Lower bounds from smaller clusters, for a biexciton with hole mass 1.5 and electron masses 10 and 1

Four point charges move in continuous three-dimensional space, with H = Σ pᵢ²/2mᵢ + Σᵢ<ⱼ qᵢqⱼ/rᵢⱼ and ħ = 1. Particles 1 to 4 have charges −1, +1, +1, −1 and masses 10, 1.5, 1.5, 1. E is the bottom of the spectrum, at zero total momentum, with identical particles symmetric in space. Labels such as 12 name groups of particles. Bound E by splitting H.

Bounds are rounded outwards (lower ones down, upper ones up), with the hydrogen molecules' inverse masses and each ν in the sums over pairs rounded down. Gaps, and percentages of them, come from the printed numbers.

If H is split into pieces, E is at least the sum of their ground energies. An attraction −g/r with kinetic energy νk²/2, where the momentum k is conjugate to the separation, has the ground energy −g²/(2ν). An isolated pair has ν = 1/mᵢ + 1/mⱼ:
attracting pairs | g | ν | energy alone
12, 13 | 1 | 23/30 | −15/23
24, 34 | 1 | 5/3 | −0.3

Drop the repulsions (14, 23) and divide each particle's kinetic energy equally among its attractions. Rounded down, the pairs get ν₁₂ = ν₁₃ = 0.3833; ν₂₄ = ν₃₄ = 5/6, so E ≥ −½[2 × 1/0.3833 + 2 × 1/(5/6)] ≥ −3.8090. Better, particle 1 gives 0.5 to 12 and 0.5 to 13; 2 gives 0.84 to 12 and 0.16 to 24; 3 gives 0.84 to 13 and 0.16 to 34; 4 gives 0.5 to 24 and 0.5 to 34. Then ν₁₂ = ν₁₃ = 0.61; ν₂₄ = ν₃₄ = 0.6066, and E ≥ −½[2 × 1/0.61 + 2 × 1/0.6066] ≥ −3.2879.

At zero total momentum p₁ can be eliminated, and any combination Σcₙpₙ with cⱼ − cᵢ = 1 (and c₁ = 0) is conjugate to the separation of i and j. A semidefinite program picks
k₁₂ = p₂ + 0.118p₃ + 0.329p₄, ν₁₂ = 0.658
k₁₃ = 0.118p₂ + p₃ + 0.329p₄, ν₁₃ = 0.658
k₂₄ = −0.302p₂ + 0.095p₃ + 0.698p₄, ν₂₄ = 0.981
k₃₄ = 0.095p₂ − 0.302p₃ + 0.698p₄, ν₃₄ = 0.981
To three decimals, Σνk² is 0.765p₂² + 0.765p₃² + 1.098p₄² + 0.198p₂·p₃ + 0.201p₂·p₄ + 0.201p₃·p₄, and twice the kinetic energy is 0.767p₂² + 0.767p₃² + 1.1p₄² + 0.2p₂·p₃ + 0.2p₂·p₄ + 0.2p₃·p₄. Unrounded, the latter minus the former is positive semidefinite. So E ≥ −½[2 × 1/0.658 + 2 × 1/0.981] ≥ −2.5392.

A triple can also keep part of a repulsion. Each takes a positive part of the kinetic form, which fixes its three ν (rounded here, with their shares of the isolated values; the rest of each is spent in triples that lack that pair). Its energy is at least inf (hφ)/φ for its Hamiltonian h and any φ > 0 (Barta). Here log φ is a polynomial of 255 terms in compactified distances, and Bernstein expansions verify the infimum. With optimized shares:
123: potential −0.64/r₁₂ − 0.64/r₁₃ + 0.69/r₂₃, with ν₁₂ = 0.4342 (57%), ν₁₃ = 0.4342 (57%), ν₂₃ = 0.5026 (38%). Its pair 12 alone would have −0.4717, and the triple is above −0.47818.
124 (and likewise 134): potential −0.36/r₁₂ − 0.61/r₂₄ + 0.5/r₁₄, with ν₁₂ = 0.3207 (42%), ν₂₄ = 0.7647 (46%), ν₁₄ = 0.1457 (13%). Its pair 24 alone would have −0.2433, and the triple is above −0.24492.
234: potential −0.39/r₂₄ − 0.39/r₃₄ + 0.31/r₂₃, with ν₂₄ = 0.6722 (40%), ν₃₄ = 0.6722 (40%), ν₂₃ = 0.0148 (1.1%). Its pair 24 alone would have −0.1131, and the triple is above −0.15604.
So E ≥ −0.47818 − 2 × 0.24492 − 0.15604 ≥ −1.1241.

Alternatively, keep all six forces. At each distance R of its nuclei, a hydrogen molecule's electrons lie above the clamped curve W(R), which includes 1/R and is bounded below separately. Let −ε(s) be the resulting lower bound on the nuclear motion sk²/2 + W, so that ε(0) = 1.1746. Reversing all charges, let 2 and 3 play the molecule's electrons, with an inverse mass of at least a = 0.6666, and keep only the relative motion of 1 and 4, whose inverse masses, rounded down, add up to ν = 1.1. Scaling gives s = ν/a ≥ 1.6, and E ≥ −ε/a = −1.0118/0.6666 ≥ −1.5179. Better, give a share θ of the whole potential to this molecule, with a = 0.6646, and the rest to a second, of opposite charges, in which 1 and 4 play the electrons, with inverse mass b = 0.1. What is left lets the nuclei vibrate with s = (1.1 − 2b)/a ≥ 1.3 and (1.3332 − 2a)/b ≥ 0.04. So E ≥ −1.0118θ²/a − 1.1181(1 − θ)²/b, whose maximum, near θ = 0.880, is at least −1.3400. The value ε = 1.0118 isn't set by the well, but is all that is proved about W beyond R = 170.

From above, 200 correlated Gaussians give E ≤ −0.9913, in ball arithmetic. Relative to that energy:
pieces | E ≥ | gap | seconds
pairs, equal shares | −3.8090 | 284% | –
pairs, tuned shares | −3.2879 | 232% | –
pairs, mixed momenta | −2.5392 | 156% | 0.02
triples | −1.1241 | 13% | 110
one hydrogen molecule | −1.5179 | 53% | –
two hydrogen molecules | −1.3400 | 35% | –
Thus −1.1241 ≤ E ≤ −0.9913, from the row for triples. Triples close 91% of the gap that pairs leave.

The rest is uncertified. The triples' own trial energies add up to −1.1147, so up to about 7.1% of their gap comes from bounding them, and the rest from the splitting. With the repulsions dropped, the best triples would give about −2.47. In the Gaussian state the repulsion is 0.405 (14) and 0.455 (23), or 56% of the pairs' gap of 1.5479. Each triple's mean in that state exceeds its bound. The last column is the loss, relative to |E|, of the best splitting without that triple and its copies.
triple | mean | excess, over all copies | loss without it
123 | −0.44784 | 0.03034 | 32%
124 (×2) | −0.21312 | 0.06360 | 56%
234 | −0.11729 | 0.03875 | 13%

The relaxations' optimal ⟨1/r⟩, beside the Gaussian state's:
pairs | coupling | pairs' optimum | triples' optimum | Gaussians
12, 13 | −1 | 1.52 | 0.92 | 0.924
14 | +1 | dropped | 0.34 | 0.405
23 | +1 | dropped | 0.34 | 0.455
24, 34 | −1 | 1.02 | 0.54 | 0.498